Density-matrix conditions for the nonatetraenyl anion in the Hubbard model

The neutral parent is C₉H₁₁, with the SMILES [CH2]C=CC=CC=CC=C. Its nine carbons, numbered in that order, have one π orbital each, and the eight bonds are 1–2–…–9. The Hamiltonian is H = −t Σ hᵢⱼ + U Σ nᵢ↑nᵢ↓, where hᵢⱼ = Σσ (c†ᵢσ cⱼσ + h.c.) hops along a bond. Here t = 1 and U = 1.5, so energies are in units of t.

We bound E₀, the lowest energy of this finite lattice model with 10 π electrons and any spin, by minimizing ⟨H⟩ under conditions that every two-electron density matrix obeys. The dual solutions are verified in interval arithmetic.

Bounds are rounded outwards (lower ones down, upper ones up). Gaps, gains and their percentages come from the printed numbers.

The Hückel levels are ±1.902, ±1.618, ±1.176, ±0.618 and 0, so 10 free electrons close a shell below a gap of 0.618. The best determinant found gives E₀ ≤ −6.4400 and a Lanczos vector of spin 0 over 15,876 determinants gives E₀ ≤ −6.8155, a correlation energy of 0.3755.

Averaged over spin rotations and the symmetry (1↔9, 2↔8, 3↔7, 4↔6), the one- and two-electron density matrices have 906 distinct entries, which fix ⟨H⟩ and are tied by ⟨Σnᵢ⟩ = 10 and ⟨c†c(Σnᵢ − 10)⟩ = 0. Condition D asks for ⟨A†A⟩ ≥ 0 for every combination A of products cc, which gives blocks of 45 singlet and 36 triplet pairs. Alone, it lets all 45 electron pairs take the ground state of two electrons with the one-body terms divided by 9. That energy is at least −0.3940 for a singlet and −0.3912 for a triplet, so E₀ ≥ 45×(−0.3940) = −17.7300. This puts 7.77 electrons in one orbital.

Q does the same for c†c†, and G for c†c less a constant, with 81 charge and 81 spin operators. T1 and T2 ask for ⟨A†A + AA†⟩ ≥ 0 with A made of ccc or of c†cc, in which three-electron terms cancel. Here their terms lie on at most two atoms or on one of the 7 connected triples. Symmetry splits the blocks further.

conditions | largest block | seconds | E₀ ≥ | gap/correlation energy
DQ | 25 | 0.8 | −7.613 | 212%
DG | 41 | 2.8 | −6.960 | 38%
DQG | 41 | 3.3 | −6.8810 | 17%
DQG + T1 | 43 | 3.9 | −6.8648 | 13%
DQG + T2 terms within a bond | 41 | 3.4 | −6.8810 | 17%
DQG + T2 terms on any two atoms | 113 | 5.4 | −6.8561 | 11%
DQG + T1 + T2 | 134 | 8.6 | −6.8357 | 5.4%

The optima found violate the missing conditions by these lowest eigenvalues, for A with a unit vector of coefficients over distinct products of spin orbitals.

optimum | Q (singlet, triplet) | G (charge, spin) | T1 (spin ½, 3/2) | T2 (spin ½, 3/2)
D | −3.8, −3.8 | −15, −31 | −2.8, −1.7 | −14, −13
DQ | imposed | −0.19, −0.20 | −0.062, −0.024 | −0.24, −0.19
DG | −0.069, −0.012 | imposed | −0.020, ≥ 0 | −0.032, −0.0089
DQG | imposed | imposed | −0.0041, −0.0012 | −0.0067, −0.0041
DQG + T1 | imposed | imposed | imposed | −0.0049, −0.0043

A most violated T2 operator at the DQG optimum has 22%, 68% and 10% of its weight on one, two and three atoms. Of the 0.0453 that T1 and T2 gain together, T1 alone brings 36% and T2 within bonds 0%. Taking one block out of DQG lowers its unrounded bound by 0.151 for G's spin block, 0.039 for G's charge block, 0.037 for Q's singlets, 0.027 for D's singlets and 0.011 for Q's triplets, and by under 0.001 for D's triplets. Some of the uncertified optimal moments compare with the symmetry-averaged trial state's as follows.

moment | DQ | DQG | all five | trial state
⟨n₁⟩ | 1.136 | 1.137 | 1.136 | 1.135
⟨n₂⟩ | 1.061 | 1.051 | 1.048 | 1.046
⟨n₃⟩ | 1.154 | 1.162 | 1.165 | 1.169
⟨n₄⟩ | 1.070 | 1.066 | 1.064 | 1.060
⟨n₅⟩ | 1.158 | 1.167 | 1.174 | 1.179
⟨n₁↑n₁↓⟩ | 0.190 | 0.240 | 0.246 | 0.248
⟨n₂↑n₂↓⟩ | 0.150 | 0.216 | 0.219 | 0.219
⟨n₃↑n₃↓⟩ | 0.204 | 0.277 | 0.289 | 0.295
⟨n₄↑n₄↓⟩ | 0.157 | 0.225 | 0.230 | 0.233
⟨n₅↑n₅↓⟩ | 0.207 | 0.283 | 0.296 | 0.304
⟨h₁₂⟩ | 1.567 | 1.557 | 1.573 | 1.583
⟨h₂₃⟩ | 0.993 | 1.042 | 1.031 | 1.025
⟨h₃₄⟩ | 1.292 | 1.299 | 1.319 | 1.327
⟨h₄₅⟩ | 1.162 | 1.192 | 1.194 | 1.194
⟨S₁·S₂⟩ | −0.611 | −0.347 | −0.344 | −0.346
⟨S₂·S₃⟩ | −0.262 | −0.151 | −0.136 | −0.131
⟨S₃·S₄⟩ | −0.425 | −0.228 | −0.228 | −0.226
⟨S₄·S₅⟩ | −0.349 | −0.192 | −0.182 | −0.177
natural occupation 4 | 1.948 | 1.944 | 1.951 | 1.952
natural occupation 5 | 1.948 | 1.908 | 1.923 | 1.935
natural occupation 6 | 0.103 | 0.127 | 0.101 | 0.078
natural occupation 7 | 0.052 | 0.049 | 0.045 | 0.046

As U varies, the first three rungs give these lower bounds.

U | best determinant | trial spin | E₀ ≤ | DQ | DG | DQG | last gap/correlation energy
−4 | −23.779 | 0 | −24.742 | −116.855 | −25.125 | −25.011 | 28%
1 | −7.833 | 0 | −8.002 | −8.461 | −8.063 | −8.030 | 17%
2 | −5.061 | 0 | −5.706 | −6.842 | −5.970 | −5.829 | 19%
4 | −0.604 | 0 | −1.932 | −4.169 | −2.865 | −2.382 | 34%
8 | 5.072 | 0 | 3.755 | 0.406 | 1.284 | 2.753 | 76%
16 | 13.756 | 0 | 12.867 | 8.801 | 7.133 | 11.384 | 167%